Four spinless fermions in a lattice of five wells, in one dimension

Four spinless fermions (ħ = m = 1) move in the continuum between hard walls at x = ±5, in the potential v(x) = −0.5 cos(πx). They have the Rydberg-dressed repulsion w(r) = 0.5/[1 + r⁶]. E is the lowest level, and E′ the second level.

Bounds, including those on one-particle levels, are rounded outwards (lower ones down, upper ones up). Gaps come from the printed numbers.

The lowest one-particle levels are:
orbital | free wavenumber | energy to first order in v | certified at least
1 | (1/10)π | 0.0493 + 0 | 0.0230
2 | (1/5)π | 0.1974 + 0 | 0.1674
3 | (3/10)π | 0.4441 + 0 | 0.4051
4 | (2/5)π | 0.7896 + 0 | 0.7229
5 | (1/2)π | 1.2337 − 0.2500 | 0.9775
6 | (3/5)π | 1.7765 + 0 | 1.8303
Dropping w gives E ≥ 0.0230 + 0.1674 + 0.4051 + 0.7229 = 1.3184.

A preliminary trial state gives E ≤ 1.47. Bazley's inequality w ≥ P[P(w + c)⁻¹P]⁻¹P − c holds for any projection P and shift c > 0. If P keeps the orbital products with energy under the cutoff 1.47 + 6c, all others stay at or above 1.47, and a finite matrix gives the bound. Projected singly, the pairs in the orbitals (1,2,3,4), even or odd under exchange, would trade means for harmonic means:
pair | number | ⟨w⟩ | 1/⟨1/(w + 0.1)⟩ − 0.1
(1,2) odd | 1 | 0.1046 − 0.0932 ≈ 0.0114 | 0.0046
(1,3) odd | 1 | 0.105 − 0.083 ≈ 0.022 | 0.009
(1,4) odd | 1 | 0.082 − 0.055 ≈ 0.027 | 0.011
(2,3) odd | 1 | 0.092 − 0.068 ≈ 0.024 | 0.009
(2,4) odd | 1 | 0.104 − 0.070 ≈ 0.034 | 0.013
(3,4) odd | 1 | 0.103 − 0.067 ≈ 0.036 | 0.012
First order is about 1.3184 + 0.0114 + 0.022 + 0.027 + 0.024 + 0.034 + 0.036 ≈ 1.473. The cutoff 2.07 keeps three states and gives 1.385. The best trial state's main configurations in the first eight orbitals have these uncertified weights.
orbitals | energy | in that matrix's lowest state | in the best trial state
(1,2,3,4) | 0.0230 + 0.1674 + 0.4051 + 0.7229 = 1.3184 | 0.9991 | 0.9923
(1,2,4,5) | 0.0230 + 0.1674 + 0.7229 + 0.9775 = 1.8908 | 0.0009 | 0.0047
(1,2,5,6) | 0.0230 + 0.1674 + 0.9775 + 1.8303 = 2.9982 | left out | 0.0006
(1,2,3,6) | 0.0230 + 0.1674 + 0.4051 + 1.8303 = 2.4258 | left out | 0.0004
(1,4,5,6) | 0.0230 + 0.7229 + 0.9775 + 1.8303 = 3.5537 | left out | 0.0003
(1,3,4,6) | 0.0230 + 0.4051 + 0.7229 + 1.8303 = 2.9813 | left out | 0.0003
(2,3,4,5) | 0.1674 + 0.4051 + 0.7229 + 0.9775 = 2.2729 | left out | 0.0002
all others | – | under 0.0005 | 0.0012

Rayleigh–Ritz gives upper bounds, and gaps are relative to w's effect, 0.143.
c | cutoff | states | lower | upper | gap | time
0.1 | 2.07 | 3 | 1.385 | 1.470 | 59% | 30 ms
0.3 | 3.27 | 12 | 1.424 | 1.467 | 30% | 30 ms
0.7 | 5.67 | 55 | 1.450 | 1.464 | 9.8% | 40 ms
1.5 | 10.47 | 259 | 1.4603 | 1.4616 | 0.91% | 80 ms
3 | 19.47 | 1127 | 1.46126 | 1.46142 | 0.11% | 0.61 s
At the fixed cutoff 10.47, c = 0.075 gives 1.4500, c = 0.75 gives 1.4593, c = 1.5 gives 1.4603 and c = 1.65 gives only the omitted states' 10.47 − 6 × 1.65 = 0.57. Altogether 1.46126 ≤ E ≤ 1.46142.

The same method encloses the other states.
state | bound without w | main orbitals and weight | lower | upper | minus E
second level | 1.5730 | (1,2,3,5), 99% | 1.73916 | 1.73935 | [0.27774, 0.27809]
third level | 1.8908 | (1,2,4,5), 99% | 2.06416 | 2.06436 | [0.60274, 0.60310]

Other repulsions give:
w | E | E′ − E
0.05/[1 + r⁶] | [1.33387, 1.33388] | [0.25684, 0.25686]
0.125/[1 + r⁶] | [1.35627, 1.35631] | [0.26026, 0.26035]
0.25/[1 + r⁶] | [1.39249, 1.39261] | [0.26598, 0.26625]
0.75/[1 + r⁶] | [1.52499, 1.52571] | [0.28902, 0.29059]